H₄³⁺ as an even chain: a two-sided bound from Temple's inequality, with the next level bounded by Sturmians

An electron moves around these fixed nuclei, with positions (x, y, z) in bohr:
  1: charge 1 at (0, 0, −1.05)
  2: charge 1 at (0, 0, −0.35)
  3: charge 1 at (0, 0, 0.35)
  4: charge 1 at (0, 0, 1.05)
E is the ground-state energy. In atomic units, without the constant repulsion between the nuclei, H = −∇²/2 + V, where V is the sum over the nuclei of −(charge)/(distance from the nucleus). Write Δ for ∇².
A variational calculation with many Gaussians gives E ≈ −3.5059 (computed). It guides the search, but the proof does not rely on it. The task is to bound E from both sides, without a basis set. Proved bounds are rounded outwards at each step, and the window comes from the printed bounds.

Let E₁ be the next level among states that are even in x, y and z, as the lowest one is. On these states (H − E)(H − E₁) ≥ 0, as no level lies between. For a trial state with mean ⟨H⟩ < E₁ and variance σ² = ⟨H²⟩ − ⟨H⟩², that gives
  ⟨H⟩ − σ²/(E₁ − ⟨H⟩) ≤ E ≤ ⟨H⟩ (Temple's inequality).
E₁ may be replaced by a proved lower bound that is still above ⟨H⟩, but not by a variational estimate, which is too high. So first bound E₁ from below.

Let T = (k² − ∇²)/2. By the Birman–Schwinger principle, H has as many levels below −k²/2 as −kT⁻¹V has eigenvalues above k. For one nucleus of charge Z, that operator's eigenvalues are Z/n, and its eigenfunctions are the Sturmians of shell n, which are hydrogen-like orbitals that all have the exponent k. Keep the shells n ≤ N on each nucleus, and raise its other eigenvalues to Z/(N + 1). In the inner product ⟨f|T|g⟩, that gives
  −kT⁻¹V ≤ C + F,
where the number C is the sum of Z/(N + 1) over the nuclei, and F is the sum of Z(1/n − 1/(N + 1)) times the projection on each shell that is kept. F has finite rank, so its eigenvalues are those of a small matrix of the Sturmians' overlaps. These are polynomials times exponentials, such as (1 + kR) exp(−kR) for two 1s Sturmians a distance R apart. If C plus F's second largest eigenvalue on these states is at most k, then E₁ ≥ −k²/2. Each step tries one more shell on each group of nuclei, up to N = 3, and keeps the best if it gains enough. Here are the smallest such k, rounded up, as shells are added, where N is listed for the groups of nuclei {1, 4} and {2, 3}:
  N | size of the matrix | C | k | F's two largest eigenvalues | −k²/2, rounded down
  1, 1 | 2 | 2.000 | 2.28 | 1.013, 0.274 | −2.6
  2, 1 | 4 | 1.667 | 2.07 | 1.299, 0.397 | −2.2 (kept)
  1, 2 | 4 | 1.667 | 2.07 | 1.363, 0.398 | −2.2
  3, 1 | 8 | 1.500 | 1.97 | 1.485, 0.467 | −2.0
  2, 2 | 6 | 1.333 | 1.81 | 1.712, 0.469 | −1.7 (kept)
  3, 2 | 10 | 1.167 | 1.71 | 1.913, 0.542 | −1.5 (kept)
  2, 3 | 10 | 1.167 | 1.78 | 1.888, 0.605 | −1.6
One more step, not shown, raises the bound by less than 5% of its distance from the computed E, so it is not kept. At k = 1.71, the condition was verified in interval arithmetic, which proves E₁ ≥ −1.5.

Terms that are alike share a coefficient, and are written as sums:
  Σ is over all the nuclei
  Σ_A is over nuclei 1 and 4
  Σ_B is over nuclei 2 and 3
  Σ_K is over the pairs (1, 2) and (4, 3), 0.70 apart
  Σ_L is over the pair (2, 3), 0.70 apart
Inside a sum, a is the electron's distance from the first nucleus and b from the second. So |∇a| = 1 and Δa = 2/a, and c = ∇a·∇b is the cosine of the angle between the directions to the two nuclei. Also r² = x² + y² + z².

Now take ψ = P, with P a combination of Slater-like functions, so that Hψ = VP − ΔP/2. The variance is the mean square of Hψ/ψ − ⟨H⟩, the deviation of the local energy. The tables of regions show where that is large, but do not steer the search. Each round scans a fixed list of functions, with exponents and constants sized from the variational calculation, skipping any that are nearly combinations of those in use. Of the candidates that do not raise ⟨H⟩ too far, it keeps the one that gives the least σ². The others shown are sampled afterwards, favouring a low σ² or ⟨H⟩ but leaving out near-ties with the one kept. These rounds are only computed, and the last state is then treated rigorously.

Using the computed E, draw an exponent at random near 0.9√(−2E), and round it. Start with equal orbitals on all the nuclei, P = Σ(exp(−2.3a)).
Then ⟨H⟩ ≈ −3.37 and σ² ≈ 1.8. Temple's correction is about 1.8/1.9 ≈ 0.95.

Round 1. The variance comes from these regions:
  region | probability | share of σ² | mean deviation there
  within 0.3 of nucleus 1 or 4 | 6% | 60% | 2.6
  within 0.3 of nucleus 2 or 3 | 10% | 25% | 0.6
  in between | 71% | 14% | −0.3
  over 1 from every nucleus | 13% | 1% | −0.14
Some of the candidates have these Laplacians:
  f = exp(−2.3√(2 + r²)), Δf = (5.29r²/(2 + r²) + 2.3r²/((2 + r²)√(2 + r²)) − 6.9/√(2 + r²)) exp(−2.3√(2 + r²)).
  f = Σ_L(exp(−1.15a − 1.15b)/(a + b)), Δf = Σ_L((−2.3/(a(a + b)) − 2.3/(b(a + b)) + 2.645(1 + c)/(a + b) − 2/(a(a + b)²) − 2/(b(a + b)²) + 4.6(1 + c)/(a + b)² + 4(1 + c)/(a + b)³) exp(−1.15a − 1.15b)).
  f = Σ_K(exp(−3a − 3b)), Δf = Σ_K((−6/a − 6/b + 18 + 18c) exp(−3a − 3b)).
  f = exp(−4√(2 + r²)), Δf = (16r²/(2 + r²) + 4r²/((2 + r²)√(2 + r²)) − 12/√(2 + r²)) exp(−4√(2 + r²)).
  f = exp(−2.3√(0.5 + r²)), Δf = (5.29r²/(0.5 + r²) + 2.3r²/((0.5 + r²)√(0.5 + r²)) − 6.9/√(0.5 + r²)) exp(−2.3√(0.5 + r²)).
With the coefficients that minimize σ² for each of the 81 candidates, the results include:
  function | its coefficient | ⟨H⟩ | σ²
  exp(−2.3√(2 + r²)) | 23 | −3.429 | 0.339
  Σ_L(exp(−1.15a − 1.15b)/(a + b)) | −0.12 | −3.359 | 1.83
  Σ_K(exp(−3a − 3b)) | −1.8 | −3.387 | 1.21
  exp(−4√(2 + r²)) | 340 | −3.492 | 0.267
  exp(−2.3√(0.5 + r²)) | 6.5 | −3.489 | 0.221
Keep exp(−2.3√(0.5 + r²)). Rounded, P = Σ(exp(−2.3a)) + 7 exp(−2.3√(0.5 + r²)).
Then ⟨H⟩ ≈ −3.49 and σ² ≈ 0.22. Temple's correction is about 0.22/2.0 ≈ 0.11.

Round 2. The variance comes from these regions:
  region | probability | share of σ² | mean deviation there
  within 0.3 of nucleus 1 or 4 | 3% | 38% | 0.5
  within 0.3 of nucleus 2 or 3 | 10% | 30% | −0.6
  in between | 71% | 29% | 0.02
  over 1 from every nucleus | 16% | 3% | 0.20
Some of the candidates have these Laplacians:
  f = Σ_L(b² exp(−2.3a) + a² exp(−2.3b)), Δf = Σ_L((6 − 4.6b²/a + 5.29b² − 9.2bc) exp(−2.3a) + (6 − 4.6a²/b + 5.29a² − 9.2ac) exp(−2.3b)).
  f = Σ_L((a² − b²) exp(−4a) + (b² − a²) exp(−4b)), Δf = Σ_L((−24a + 8b²/a + 16a² − 16b² + 16bc) exp(−4a) + (8a²/b − 24b − 16a² + 16ac + 16b²) exp(−4b)).
  f = Σ_L(exp(−1.15a − 1.15b)), Δf = Σ_L((−2.3/a − 2.3/b + 2.645(1 + c)) exp(−1.15a − 1.15b)).
  f = Σ_L(exp(−0.46a − 1.84b) + exp(−1.84a − 0.46b)), Δf = Σ_L((−0.92/a − 3.68/b + 0.2116(17 + 8c)) exp(−0.46a − 1.84b) + (−3.68/a − 0.92/b + 0.2116(17 + 8c)) exp(−1.84a − 0.46b)).
  f = Σ_K(exp(−2.3b)/(1 + a)), Δf = Σ_K((−4.6/(b(1 + a)) + 5.29/(1 + a) − 2/(a(1 + a)²) + 4.6c/(1 + a)² + 2/(1 + a)³) exp(−2.3b)).
  f = Σ_K((a − b) exp(−2.3a)), Δf = Σ_K((2/a − 4.6(a − b)/a − 2/b + 4.6(c − 1) + 5.29(a − b)) exp(−2.3a)).
With the coefficients that minimize σ² for each of the 80 candidates, the results include:
  function | its coefficient | ⟨H⟩ | σ²
  Σ_L(b² exp(−2.3a) + a² exp(−2.3b)) | 0.35 | −3.4718 | 0.168
  Σ_L((a² − b²) exp(−4a) + (b² − a²) exp(−4b)) | −0.72 | −3.4943 | 0.115
  Σ_L(exp(−1.15a − 1.15b)) | 2.1 | −3.4924 | 0.147
  Σ_L(exp(−0.46a − 1.84b) + exp(−1.84a − 0.46b)) | 1.1 | −3.4931 | 0.115
  Σ_K(exp(−2.3b)/(1 + a)) | 2.1 | −3.4981 | 0.0562
  Σ_K((a − b) exp(−2.3a)) | 0.46 | −3.5023 | 0.0220
Keep Σ_K((a − b) exp(−2.3a)). Rounded, P = Σ(exp(−2.3a)) + 4 exp(−2.3√(0.5 + r²)) + 0.46 Σ_K((a − b) exp(−2.3a)).
Then ⟨H⟩ ≈ −3.502 and σ² ≈ 0.022. Temple's correction is about 0.022/2.0 ≈ 0.011.

Round 3. The variance comes from these regions:
  region | probability | share of σ² | mean deviation there
  within 0.3 of nucleus 1 or 4 | 3% | 2% | −0.03
  within 0.3 of nucleus 2 or 3 | 11% | 45% | −0.14
  in between | 71% | 34% | −0.01
  over 1 from every nucleus | 15% | 19% | 0.16
Some of the candidates have these Laplacians:
  f = Σ_K(a² exp(−2.3b)), Δf = Σ_K((6 − 4.6a²/b + 5.29a² − 9.2ac) exp(−2.3b)).
  f = Σ_L((a² − b²) exp(−6a) + (b² − a²) exp(−6b)), Δf = Σ_L((−36a + 12b²/a + 36a² − 36b² + 24bc) exp(−6a) + (12a²/b − 36b − 36a² + 24ac + 36b²) exp(−6b)).
  f = Σ_L((a − b)² exp(−1.15a − 1.15b)), Δf = Σ_L((4(a − b)/a − 2.3(a − b)²/a − 4(a − b)/b − 2.3(a − b)²/b + 4(1 − c) + 2.645(1 + c)(a − b)²) exp(−1.15a − 1.15b)).
  f = Σ_K((a + b)² exp(−1.15a − 1.15b)), Δf = Σ_K((4(a + b)/a − 2.3(a + b)²/a + 4(a + b)/b − 2.3(a + b)²/b + 4(1 + c) − 9.2(1 + c)(a + b) + 2.645(1 + c)(a + b)²) exp(−1.15a − 1.15b)).
  f = Σ_B(a exp(−6a)), Δf = Σ_B((2/a − 24 + 36a) exp(−6a)).
  f = Σ_B(a exp(−4a)), Δf = Σ_B((2/a − 16 + 16a) exp(−4a)).
  f = Σ_L((a + b)² exp(−1.15a − 1.15b)), Δf = Σ_L((4(a + b)/a − 2.3(a + b)²/a + 4(a + b)/b − 2.3(a + b)²/b + 4(1 + c) − 9.2(1 + c)(a + b) + 2.645(1 + c)(a + b)²) exp(−1.15a − 1.15b)).
With the coefficients that minimize σ² for each of the 79 candidates, the results include:
  function | its coefficient | ⟨H⟩ | σ²
  Σ_K(a² exp(−2.3b)) | −0.14 | −3.5049 | 0.0128
  Σ_L((a² − b²) exp(−6a) + (b² − a²) exp(−6b)) | 0.15 | −3.5031 | 0.0108
  Σ_L((a − b)² exp(−1.15a − 1.15b)) | −0.38 | −3.5030 | 0.0174
  Σ_K((a + b)² exp(−1.15a − 1.15b)) | −0.047 | −3.5050 | 0.0138
  Σ_B(a exp(−6a)) | 0.35 | −3.5036 | 0.0110
  Σ_B(a exp(−4a)) | 0.40 | −3.5042 | 0.00790
  Σ_L((a + b)² exp(−1.15a − 1.15b)) | −0.069 | −3.5047 | 0.0164
Keep Σ_B(a exp(−4a)). Rounded, P = Σ(exp(−2.3a)) + 3 exp(−2.3√(0.5 + r²)) + 0.48 Σ_K((a − b) exp(−2.3a)) + 0.4 Σ_B(a exp(−4a)).
Then ⟨H⟩ ≈ −3.5043 and σ² ≈ 0.0079. Temple's correction is about 0.0079/2.0 ≈ 0.0040.

Round 4. The variance comes from these regions:
  region | probability | share of σ² | mean deviation there
  within 0.3 of nucleus 1 or 4 | 3% | 13% | 0.08
  within 0.3 of nucleus 2 or 3 | 11% | 29% | −0.04
  in between | 72% | 30% | −0.02
  over 1 from every nucleus | 14% | 28% | 0.10
Some of the candidates have these Laplacians:
  f = Σ_K(ab exp(−1.15a − 1.15b)), Δf = Σ_K((2a/b + 2b/a − 2.3a(2 + c) − 2.3b(2 + c) + 2c + 2.645ab(1 + c)) exp(−1.15a − 1.15b)).
  f = Σ_B(exp(−2.3a)), Δf = Σ_B((5.29 − 4.6/a) exp(−2.3a)).
  f = Σ_B(a² exp(−4a)), Δf = Σ_B((6 − 24a + 16a²) exp(−4a)).
  f = Σ_K(exp(−2.3a)/(2 + b)), Δf = Σ_K((−4.6/(a(2 + b)) + 5.29/(2 + b) − 2/(b(2 + b)²) + 4.6c/(2 + b)² + 2/(2 + b)³) exp(−2.3a)).
  f = Σ_L(exp(−2a − 2b)), Δf = Σ_L((−4/a − 4/b + 8 + 8c) exp(−2a − 2b)).
With the coefficients that minimize σ² for each of the 78 candidates, the results include:
  function | its coefficient | ⟨H⟩ | σ²
  Σ_K(ab exp(−1.15a − 1.15b)) | −0.11 | −3.5058 | 0.00457
  Σ_L(b² exp(−2.3a) + a² exp(−2.3b)) | −0.066 | −3.5056 | 0.00498
  Σ_B(exp(−2.3a)) | 0.094 | −3.5047 | 0.00686
  Σ_B(a² exp(−4a)) | no gain (meaning under about 1%)
  Σ_K(exp(−2.3a)/(2 + b)) | −0.15 | −3.5043 | 0.00736
  Σ_L(exp(−2a − 2b)) | 0.20 | −3.5047 | 0.00599
Keep Σ_K(ab exp(−1.15a − 1.15b)). Rounded, P = Σ(exp(−2.3a)) + 3.4 exp(−2.3√(0.5 + r²)) + 0.49 Σ_K((a − b) exp(−2.3a)) + 0.36 Σ_B(a exp(−4a)) − 0.1 Σ_K(ab exp(−1.15a − 1.15b)).
Then ⟨H⟩ ≈ −3.5057 and σ² ≈ 0.0046. Temple's correction is about 0.0046/2.0 ≈ 0.0023.

Round 5. The variance comes from these regions:
  region | probability | share of σ² | mean deviation there
  within 0.3 of nucleus 1 or 4 | 4% | 21% | 0.08
  within 0.3 of nucleus 2 or 3 | 11% | 37% | −0.02
  in between | 72% | 39% | −0.004
  over 1 from every nucleus | 13% | 3% | 0.014
Some of the candidates have these Laplacians:
  f = Σ_L(ab exp(−3a − 3b)), Δf = Σ_L((2a/b + 2b/a − 6a(2 + c) − 6b(2 + c) + 2c + 18ab(1 + c)) exp(−3a − 3b)).
  f = Σ_B(exp(−4a)), Δf = Σ_B((16 − 8/a) exp(−4a)).
  f = Σ_K((a² − b²) exp(−6a)), Δf = Σ_K((−36a + 12b²/a + 36a² − 36b² + 24bc) exp(−6a)).
  f = Σ_K(ab exp(−3a − 3b)), Δf = Σ_K((2a/b + 2b/a − 6a(2 + c) − 6b(2 + c) + 2c + 18ab(1 + c)) exp(−3a − 3b)).
  f = Σ_K((b² − a²) exp(−6b)), Δf = Σ_K((12a²/b − 36b − 36a² + 24ac + 36b²) exp(−6b)).
With the coefficients that minimize σ² for each of the 77 candidates, the results include:
  function | its coefficient | ⟨H⟩ | σ²
  Σ_L(ab exp(−3a − 3b)) | −4.9 | −3.50578 | 0.00288
  Σ_B(exp(−4a)) | 0.018 | −3.50574 | 0.00450
  Σ_K((a² − b²) exp(−6a)) | −0.058 | −3.50579 | 0.00379
  Σ_K(ab exp(−3a − 3b)) | 0.29 | −3.50573 | 0.00449
  Σ_K((b² − a²) exp(−6b)) | −0.085 | −3.50571 | 0.00314
Keep Σ_L(ab exp(−3a − 3b)). Rounded, P = Σ(exp(−2.3a)) + 3.8 exp(−2.3√(0.5 + r²)) + 0.47 Σ_K((a − b) exp(−2.3a)) + 0.75 Σ_B(a exp(−4a)) − 0.14 Σ_K(ab exp(−1.15a − 1.15b)) − 5 Σ_L(ab exp(−3a − 3b)).
Then ⟨H⟩ ≈ −3.5058 and σ² ≈ 0.0030. Temple's correction is about 0.0030/2.0 ≈ 0.0015.

Round 6. The variance comes from these regions:
  region | probability | share of σ² | mean deviation there
  within 0.3 of nucleus 1 or 4 | 3% | 21% | 0.09
  within 0.3 of nucleus 2 or 3 | 11% | 24% | within ±0.005
  in between | 73% | 51% | −0.005
  over 1 from every nucleus | 13% | 4% | 0.003
Some of the candidates have these Laplacians:
  f = Σ_A(exp(−6a)), Δf = Σ_A((36 − 12/a) exp(−6a)).
  f = Σ_K(exp(−1.84a − 0.46b)), Δf = Σ_K((−3.68/a − 0.92/b + 0.2116(17 + 8c)) exp(−1.84a − 0.46b)).
With the coefficients that minimize σ² for each of the 76 candidates, the results include:
  function | its coefficient | ⟨H⟩ | σ²
  Σ_A(exp(−6a)) | 0.010 | −3.50578 | 0.00277
  Σ_K(exp(−1.84a − 0.46b)) | −0.033 | −3.50579 | 0.00278
  Σ_K((b² − a²) exp(−6b)) | −0.060 | −3.50583 | 0.00230
  Σ_L(exp(−1.15a − 1.15b)/(a + b)) | 0.046 | −3.50582 | 0.00216
Keep Σ_L(exp(−1.15a − 1.15b)/(a + b)). Rounded, P = Σ(exp(−2.3a)) + 3.7 exp(−2.3√(0.5 + r²)) + 0.47 Σ_K((a − b) exp(−2.3a)) + 0.75 Σ_B(a exp(−4a)) − 0.12 Σ_K(ab exp(−1.15a − 1.15b)) − 4.3 Σ_L(ab exp(−3a − 3b)) + 0.05 Σ_L(exp(−1.15a − 1.15b)/(a + b)).
Then ⟨H⟩ ≈ −3.5058 and σ² ≈ 0.0022. Temple's correction is about 0.0022/2.0 ≈ 0.0011.
One more round finds a smaller σ², but it is below the search's preset floor on σ², so that state is not kept, and the search stops.

For the last state kept, integration with interval arithmetic on boxes, with separate bounds at the nuclei and far away, gives −3.50587 ≤ ⟨H⟩ ≤ −3.50577 and σ² ≤ 0.00224. Temple's correction is at most 0.00224/2.00 ≤ 0.00112, which proves −3.50699 ≤ E ≤ −3.50577, a window of 0.0012.